Stark shift of fluoromethyl azide at 8 kV/cm

Treat fluoromethyl azide (SMILES [N-]=[N+]=NCF), with the dihedral F–C–N–N near 70°, as a rigid rotor with principal axes a, b and c, ignoring nuclear spin and any torsion or inversion (whose tunnelling can average away a component of a real dipole). Its calculated dipole (B3LYP/def2-SVPD) is 0.8 D along the a axis, 1.26 D along the b axis and 1.24 D along the c axis. With no angular momentum about the field, a state is a function of the field's direction n = (x, y, z) in the frame (a, b, c). In GHz, with its rounded rotational constants, a coupling of 0.5034 per D·kV/cm and L = −i n×∇ on the unit sphere,

H = 16 L_x² + 3.3 L_y² + 2.89 L_z² − 3.22x − 5.07y − 4.99z.

Bound its lowest eigenvalue E, and how well 8 kV/cm orients the dipole. All claims are about this model, not about experiment.

Bounds, including derived ones and any figure marked "at least", are rounded outwards (lower ones down, upper ones up), and the field term's minimum is rounded down. Gaps and percentages come from the printed bounds.

The field term alone gives E ≥ −7.80855. To use the kinetic energy, take Barta's bound E ≥ min Hψ/ψ with ψ = exp(k·n). The linear part of this local energy is (6.19k_x − 3.22)x + (18.89k_y − 5.07)y + (19.3k_z − 4.99)z, and the rest is −16(n×k)_x² − 3.3(n×k)_y² − 2.89(n×k)_z². Cancelling the linear part, with k ≈ (0.52, 0.268, 0.259), proves E ≥ −3.07. The better choice k = (0.34, 0.218, 0.211) has

Hψ/ψ ≈ −1.1154x − 0.952y − 0.9177z − 0.2843x² + 0.4284xy + 0.4735xz − 1.0464y² + 1.4719yz − 1.1419z².

Add 1.835(x² + y² + z² − 1), which is zero, and complete the squares:

1.551(x + 0.1381y + 0.1527z − 0.3596)² + 0.759(y + 0.9266z − 0.5256)² + 0.005361(z − 0.7548)² − 2.2483.

Done in exact fractions, this gives E ≥ −2.249.

From above, k = (0.45, 0.26, 0.25) has |⟨n⟩| = coth 2|k| − 1/(2|k|) = 0.354190, with |k| = 0.576715, and energy (0.354190/0.576715)(3.095·0.45² + 9.445·0.26² + 9.65·0.25² − 3.22·0.45 − 5.07·0.26 − 4.99·0.25). Hence E ≤ −1.318.

For a convergent ladder, keep the spherical harmonics up to J, and within the rest replace the field term by its minimum, about −7.80855. That lowers H and leaves only shell J + 1 coupled; higher shells lie above 2.89(J + 2)(J + 3) − 7.80855. At J = 0 the coupled levels solve E = −3.22²/[3(−1.619 − E)] − 5.07²/[3(11.081 − E)] − 4.99²/[3(11.491 − E)], and the bound is the least of all these.

J | lower | Ritz (upper) | gap/|E| | time
0 | −3.3 | 0 | 248% | 5 ms
1 | −1.341 | −1.289 | 3.9% | 5 ms
2 | −1.32917 | −1.32884 | 0.025% | 5 ms
3 | −1.3291179 | −1.3291169 | 7.5×10⁻⁵% | 5 ms
4 | −1.3291178 | −1.3291177 | 7.5×10⁻⁶% | 8 ms

So the exponentials miss E by 69% from below and 0.84% from above, and the ladder passes them at J = 1 and J = 2. Second-order perturbation theory, −(3.22²/6.19 + 5.07²/18.89 + 4.99²/19.3)/3 = −1.442, is too low by at least 0.11. Harmonic libration about the field, with quanta 6.948 and 14.68, gives half their sum less 7.80855, or 3.005, too high by at least 4.3. Taken alone, the dipole along a gives [−0.52600, −0.52599], the dipole along b gives [−0.44696, −0.44695] and the dipole along c gives [−0.42415, −0.42414]; their sum is too low by at least 0.067.

E is concave in the field, and its slope against the relative field is −√(3.22² + 5.07² + 4.99²)⟨cos⟩, for the angle between dipole and field. At 7.92 and 8.08 kV/cm it is at least −1.30449 and −1.35394, against at most −1.32911 midway. So (−1.30449 + 1.32911)/0.01 ≤ √(3.22² + 5.07² + 4.99²)⟨cos⟩ ≤ (−1.32911 + 1.35394)/0.01, and for fluoromethyl azide ⟨cos⟩ lies in [0.3152, 0.3180]. The last Ritz state has ⟨n⟩ = (0.279, 0.159, 0.153), uncertified, for a dipole along (0.412, 0.649, 0.639). The next eigenvalue of this H, 6.19 above E without a field, lies in [6.020100, 6.020101] by the last row's matrices, which is 7.34921 to 7.34922 above it.

Gaps and ratios use the printed bounds unless stated. Intermediate decimals and uncertified values are each rounded from full precision, but the libration estimate uses the printed ones. The comparisons with E use the table's best bounds, which are tighter than the worked exponentials'.